Closed-walk bounds for the Γ-matrix Kitaev model on the pendant-spin Shastry–Sutherland lattice, K = (1, 1, 3)

Eight-level systems, each with seven anticommuting Hermitian matrices Γ that square to 1, sit on the infinite Shastry–Sutherland lattice with one extra site hanging from every site. Its 2D cell has eight sites (A1 to A4, B1 to B4), and A2(−1,0) is A2 shifted by (−1,0) cells. Each cell's 14 bonds form three symmetry classes:
class 1, K₁ = 1: A1–A2, A1–A2(−1,0), A1–A4, A1–A4(0,1), A2–A3, A2–A3(0,1), A3–A4, A3–A4(1,0) (making a connected net)
class 2, K₂ = 1: A1–A3(−1,1), A2–A4 (making dimers)
class 3, K₃ = 3: A1–B4, A2–B3, A3–B1, A4–B2 (to the pendant sites, making dimers)
A site uses a different Γ for each of its bonds in H = Σ K ΓᵢΓⱼ. Bound the ground-state energy per site, e, without assuming a flux sector.

Bounds are rounded outwards (lower ones down, upper ones up). Gaps come from the printed bounds.

Kitaev's mapping turns H into free Majorana fermions with conserved bond signs uᵢⱼ = −uⱼᵢ = ±1. For the best signs, e = −⟨|ε|⟩/2, averaged over the eigenvalues ε of Mᵢⱼ = iKuᵢⱼ. Row sums show |ε| ≤ 8. The moments μₙ = ⟨εⁿ⟩ count closed walks, and odd loops cancel against their reverses. Let w₁, w₂, w₃, w₄, w₅ be the mean product of iu around these loops, from −1 (π flux) to 1:
w₁: A1–A2–A3–A4, two squares a cell
w₂: A1–A2–A3(0,1)–A4(0,1), two squares a cell
w₃: A1–A4–A2–A1(1,0)–A3(0,1)–A4(0,1), eight hexagons a cell
w₄: A1–A4–A3–A2–A3(0,1)–A4(0,1), eight hexagons a cell
w₅: A1–A4–A2–A3(0,1)–A2(0,1)–A4(0,1), four hexagons a cell
With ΣK² = 14 at A1 and 9 at B1,
  μ₂ = 23/2
  μ₄ = 387/2 + 2w₁ + 2w₂
  μ₆ = 4006 + 153w₁ + 156w₂ + 12w₃ + 12w₄ + 6w₅
  μ₈ = 184371/2 + 7280w₁ + 7576w₂ + 1216w₃ + 1248w₄ + 608w₅ + 220v
where −1 ≤ v ≤ 1 averages the 102 further loops a cell that 8 steps can trace.

Cauchy–Schwarz gives e ≥ −√μ₂/2 ≥ −1.6956. An even polynomial that touches t = |ε| from above at 3 and 5 uses more:
  17775 + 3811t² − 83t⁴ + t⁶ − 15360t = (t − 3)²(t − 5)²(79 + 16t + t²) ≥ 0.
Averaging gives 15360⟨|ε|⟩ ≤ 49547 − 13w₁ − 10w₂ + 12w₃ + 12w₄ + 6w₅, which is at most 49600, at w₁ = −1, w₂ = −1, w₃ = 1, w₄ = 1 and w₅ = 1. So e ≥ −155/96 > −1.6146.

For a trial sector, take u = 1 along each bond as listed. Then w₁ = −1, w₂ = −1, w₃ = 1, w₄ = 1 and w₅ = 1, and this sector has μ₄ = 379/2 and μ₆ = 3727. Hölder's inequality gives e ≤ −√(μ₂³/μ₄)/2 ≤ −1.4164, and polynomials under |ε| of degree 8 and 60 give −1.5502 and −1.5994. An uncertified band sum is −1.5994.

Any even polynomial above |ε| on [0, 8] bounds e from below once every loop is given its worst flux. A linear program picks one of each degree, and Sturm's theorem checks it. The last two columns describe the uncertified optimum, and like the gap they use the loop relations.
degree | loop types | e ≥ | with loop relations | relative gap to −1.5994 | touches at t | w₁, w₂, w₃, w₄
2 | 0 | −1.6956 | −1.6956 | 6.0% | 3.4 | –
4 | 2 | −1.6618 | −1.6618 | 3.9% | 3.2, 8.0 | −1, −1
6 | 5 | −1.6101 | −1.6101 | 0.67% | 2.6, 5.0 | 1, 1, 1, 1
8 | 22 | −1.6069 | −1.6064 | 0.44% | 2.5, 4.9, 8.0 | 1, 1, 0, 1
10 | 132 | −1.6014 | −1.6006 | 0.075% | 2.2, 4.0, 5.2 | −0.33, −0.33, −0.17, 0.67
The 3166 loop relations at degree 10 are among the linear inequalities that follow when two loops' signs fix that of a third.

The best lower bound is the table's entry for degree 10 with loop relations, from a separate polynomial that isn't printed. So −1.6006 ≤ e ≤ −1.5994. The 0.0012 between the bounds is too wide for this energy argument to fix the sign of w₁, w₂ or w₃. Only w₁, w₂ and w₃ were tested in this way.